Positive kernels for the spin-½ chain with XX couplings (2/3)^(r − 1)

Each site n ∈ ℤ has a spin Sₙ of length ½ (ħ = 1), and

H = Σₙ Σᵣ J(r) (SˣₙSˣₙ₊ᵣ + SʸₙSʸₙ₊ᵣ),

with J(r) = (2/3)^(r − 1) for every r ≥ 1. Bound the ground-state energy per site, e, with no cut-off on the range.

Bounds are rounded outwards (lower ones down, upper ones up), and each term of a lower bound, such as the self-energy, is rounded down. Gaps and percentages come from the printed numbers.

For a block of ℓ adjacent spins with total spin T, let Q(ℓ) = (Tˣ)² + (Tʸ)² ≥ 0. Summed over positions, it holds each pair at distance r < ℓ with weight 2(ℓ − r), and each [(Sˣₙ)² + (Sʸₙ)²] with weight ℓ. Since J = 1, 2/3, 4/9, 8/27, 16/81, 32/243, … is convex, the numbers a(ℓ) = [J(ℓ − 1) − 2J(ℓ) + J(ℓ + 1)]/2 are positive: a(4) = 2/81, a(5) = 4/243, a(6) = 8/729, a(7) = 16/2187, …. Per site, the sum of a(ℓ)Q(ℓ) over ℓ ≥ 4 is ½G(0) [(Sˣₙ)² + (Sʸₙ)²] + Σᵣ G(r) [SˣₙSˣₙ₊ᵣ + SʸₙSʸₙ₊ᵣ], where G equals J for r ≥ 3 and continues inwards along a straight line, G(2) = 16/27, G(1) = 20/27 and G(0) = 8/9. G is called a positive kernel because this operator is nonnegative. Odd blocks have half-integer spin and Q ≥ 1/2, so it is even at least (1/2)[a(5) + a(7) + …] ≥ 0.0148.

Taking that operator out of H leaves J − G = 7/27 at r = 1 and 2/27 at r = 2, and the self-energy −(4/9) [(Sˣₙ)² + (Sʸₙ)²] = −2/9. Apart from that constant, this is the sum of the translates of

K = (7/54) (Sˣ₁Sˣ₂ + Sʸ₁Sʸ₂ + Sˣ₂Sˣ₃ + Sʸ₂Sʸ₃) + (2/27) (Sˣ₁Sˣ₃ + Sʸ₁Sʸ₃),

and so at least K's lowest level per site. The sectors of K begin at (2 − √102)/108 ≈ −0.0750 for total Sᶻ = ±½ (3 states) and 0 for ±3/2 (1). So e ≥ −0.075 − 0.2223 + 0.0148 = −0.2825.

A matrix-product state of bond dimension 24, with blocks of over 49 spins bounded piecewise by Cauchy–Schwarz, gives e ≤ −0.2524. It has ⟨Q(4)⟩ = 0.48, ⟨Q(5)⟩ = 0.52, ⟨Q(6)⟩ = 0.51, ⟨Q(7)⟩ = 0.53 and ⟨Q(12)⟩ = 0.54. Its Σ a(ℓ)[⟨Q(ℓ)⟩ − min Q(ℓ)] over 4 ≤ ℓ ≤ 49 is 0.023, which is 76% of the gap from −0.2524 down to −0.2825.

Using only blocks with ℓ ≥ 6 gives G(0), …, G(4) ≈ 0.5267, 0.4609, 0.3951, 0.3292, 0.2634, so J − G ≈ 0.5391, 0.2716, 0.1152, 0.0329. Sharing each remaining term unevenly among its copies on five spins gives

K = 0.12 (Sˣ₁Sˣ₂ + Sʸ₁Sʸ₂) + 0.14955 (Sˣ₂Sˣ₃ + Sʸ₂Sʸ₃) + 0.14955 (Sˣ₃Sˣ₄ + Sʸ₃Sʸ₄) + 0.12 (Sˣ₄Sˣ₅ + Sʸ₄Sʸ₅) + 0.1 (Sˣ₁Sˣ₃ + Sʸ₁Sʸ₃) + 0.0716 (Sˣ₂Sˣ₄ + Sʸ₂Sʸ₄) + 0.1 (Sˣ₃Sˣ₅ + Sʸ₃Sʸ₅) + 0.0576 (Sˣ₁Sˣ₄ + Sʸ₁Sʸ₄) + 0.0576 (Sˣ₂Sˣ₅ + Sʸ₂Sʸ₅) + 0.0329 (Sˣ₁Sˣ₅ + Sʸ₁Sʸ₅).

The sectors of K begin at −0.1450 for total Sᶻ = ±½, −0.090 for ±3/2 and 0 for ±5/2. So e ≥ −0.1450 − 0.1317 (self-energy) + 0.0065 (odd blocks) − 0.0001 (rounding of the couplings) = −0.2703.

Below, couplings that fit in a cluster are bounded by minimizing over density matrices with equal left and right marginals. The longer ones are each set to their least value, −0.5 J(r), or absorbed in a kernel that equals J at those distances. It is the straight line, or an optimized one that may hold any squares of weighted sums of 25 adjacent spins and reweight the odd blocks. A gap is the distance to −0.2524 as a fraction of |e| ≈ 0.2524.

spins | ΣJ beyond the cluster | bond by bond | gap | straight line | gap | optimized | gap | its time
3 | 1.3 | −1.00001 | 296% | −0.2825 | 12% | −0.278 | 10% | 0.1 s
4 | 0.89 | −0.815 | 223% | −0.282 | 12% | −0.278 | 10% | 0.1 s
5 | 0.59 | −0.570 | 126% | −0.270 | 7.0% | −0.268 | 6.2% | 0.1 s
6 | 0.40 | −0.507 | 101% | −0.270 | 7.0% | −0.267 | 5.8% | 0.1 s
7 | 0.26 | −0.388 | 54% | −0.263 | 4.2% | −0.2612 | 3.5% | 0.3 s
8 | 0.18 | −0.368 | 46% | −0.263 | 4.2% | −0.2612 | 3.5% | 3 s

Altogether −0.2612 ≤ e ≤ −0.2524. The lower bound comes from the table's optimized entry for eight spins, by a separate certificate that is not printed. On eight spins the optimized kernel leaves a gap of 0.0088, 13 times smaller than the 0.1156 from bounding far bonds one by one. The kernels there, and the uncertified means of SˣₙSˣₙ₊ᵣ + SʸₙSʸₙ₊ᵣ, are:

r | J | straight-line G | optimized G | mean with the optimized G | in the trial state
0 | – | 0.215 | 0.228 | – | –
1 | 1.0 | 0.195 | 0.210 | −0.308 | −0.283
2 | 0.67 | 0.176 | 0.197 | 0.126 | 0.073
3 | 0.44 | 0.156 | 0.175 | −0.116 | −0.055
4 | 0.30 | 0.137 | 0.154 | 0.099 | 0.036
5 | 0.20 | 0.117 | 0.131 | −0.116 | −0.029
6 | 0.13 | 0.098 | 0.106 | 0.126 | 0.022
7 | 0.088 | 0.078 | 0.084 | −0.308 | −0.018